Anisotropic two-photon Rabi model with a Stark term: lowest level of a sector

A doublet (σz = ±1, σ₊ = σ₋† = |↑⟩⟨↓|) couples to an untruncated oscillator a. In units of a's quantum,
H = a†a + 0.5σz − 0.5σz a†a + 0.2(a²σ₊ + a†²σ₋) + 0.1(a†²σ₊ + a²σ₋).
Enclose the lowest energy E among the states that H connects to |1,↑⟩ (one quantum).

Bounds are rounded outwards (lower ones down, upper ones up). Gaps, misses and percentage errors come from the printed numbers.

a²σ₋ annihilates |1,↑⟩, and a†²σ₋ and a†²σ₊ alternately generate |1,↑⟩, |3,↓⟩, |5,↑⟩, |7,↓⟩, |9,↑⟩, …. In this chain d(n) = ⟨n|H|n⟩ and β(n) = ⟨n−1|H|n⟩², counting sites from 0.
|4j+1,↑⟩: d(2j) = (4j+1) + 0.5 − 0.5(4j+1) = 2j + 1, β(2j) = 0.01(4j+1)(4j).
|4j+3,↓⟩: d(2j+1) = (4j+3) − 0.5 + 0.5(4j+3) = 6j + 4, β(2j+1) = 0.04(4j+3)(4j+2).
Thus d = 1, 4, 3, 10, 5, 16, 7, 22, … and β = 0, 0.24, 0.2, 1.68, 0.72, 4.4, 1.56, 8.4, ….

For any weight q > 0, a link can lower the energy by at most qψ(n)² + (β/q)ψ(n−1)², by a completed square. So H ≥ diag R, with R(n) = d(n) − q(n) − β(n+1)/q(n+1) and q(0) = 0. The weights q(2j) = 0.1(4j+1) and q(2j+1) = 0.8(4j+3) give, for n ≥ 1,
R(2j) = 2j + 1 − 0.1(4j+1) − 0.05(4j+2) = 1.4j + 0.8,
R(2j+1) = 6j + 4 − 0.8(4j+3) − 0.1(4j+4) = 2.4j + 1.2.
So R = 0.9, 1.2, 2.2, 3.6, 3.6, … and E ≥ R(0) = 0.9.

Now keep sites 0 to 3 exact. For the tail, q(2j) = 0.32(4j+1) and q(2j+1) = 1.25(4j+3) give, for n ≥ 1,
R(2j) = 2j + 1 − 0.32(4j+1) − 0.032(4j+2) = 0.592j + 0.616,
R(2j+1) = 6j + 4 − 1.25(4j+3) − 0.03125(4j+4) = 0.875j + 0.125.
Beyond site 3, R(n) ≥ R(4) = 1.8 ≥ x = 0.9192, so there the pivots of H − x, eliminated inwards by p(n) = d(n) − x − β(n+1)/p(n+1), are at least q(n). From q(4) = 2.88, rounding down:
p(3): 9.0808 − 0.72/2.88 → 8.8308
p(2): 2.0808 − 1.68/8.8308 → 1.8905
p(1): 3.0808 − 0.2/1.8905 → 2.975
p(0): 0.0808 − 0.24/2.975 → 0.0001
All are positive, so E ≥ 0.9192. The state ψ = (200, −33, 8, −1) has Σψ² = 41154 and Σdψ² = 40000 + 4356 + 192 + 10 = 44558, and the links subtract 2(6600√0.24 + 264√0.2 + 8√1.68) ≥ 6723.5, so ⟨H⟩ ≤ (44558 − 6723.5)/41154 ≤ 0.9194.

The coupling lowers the level by S = d(0) − E ≈ 0.0807. Each row is a separate certificate, whose pivots keep more digits than the worked ones.
last site kept | lower (pivots) | upper (chain cut there) | gap/S | time
1 | 0.9188 | 0.9221 | 0.041 | 3 ms
2 | 0.91932 | 0.91958 | 0.0032 | 2 ms
3 | 0.9193244 | 0.9193322 | 9.7e-5 | 2 ms
4 | 0.91932631 | 0.91932678 | 5.8e-6 | 2 ms
5 | 0.919326343 | 0.919326355 | 1.5e-7 | 4 ms

The bound 0.9 misses by 24% of S, of which 51% is ⟨R⟩ − R(0) and 49% the dropped squares. Uncertified, ⟨a†a⟩ ≈ 1.06 and ⟨σz⟩ ≈ 0.947.

Second-order perturbation theory about site 0 gives 1 − 0.24/3 ≈ 0.920000, which is too high by 0.83% of S. Fourth order adds (0.24/3²)(0.24/3 − 0.2/2) ≈ −0.000533, and the sum, 0.919467, is too high by 0.17% of S. Without the even links (rotating-wave approximation) the lowest level is in the pair |1,↑⟩, |3,↓⟩, at 2.5 − √(1.5² + 0.24) ≈ 0.9220, which is too high by 3.3% of S.

With the couplings scaled by λ, new round weights, and the miss and S taken from each row's upper bound:
λ | bound from the least R | E | its miss/S
0.25 | 0.99375 | [0.99499, 0.99500] | 25%
0.5 | 0.97500 | [0.97996, 0.97997] | 25%
1.5 | 0.8000 | [0.8155, 0.8156] | 8.5%
2 | 0.6000 | [0.6597, 0.6598] | 18%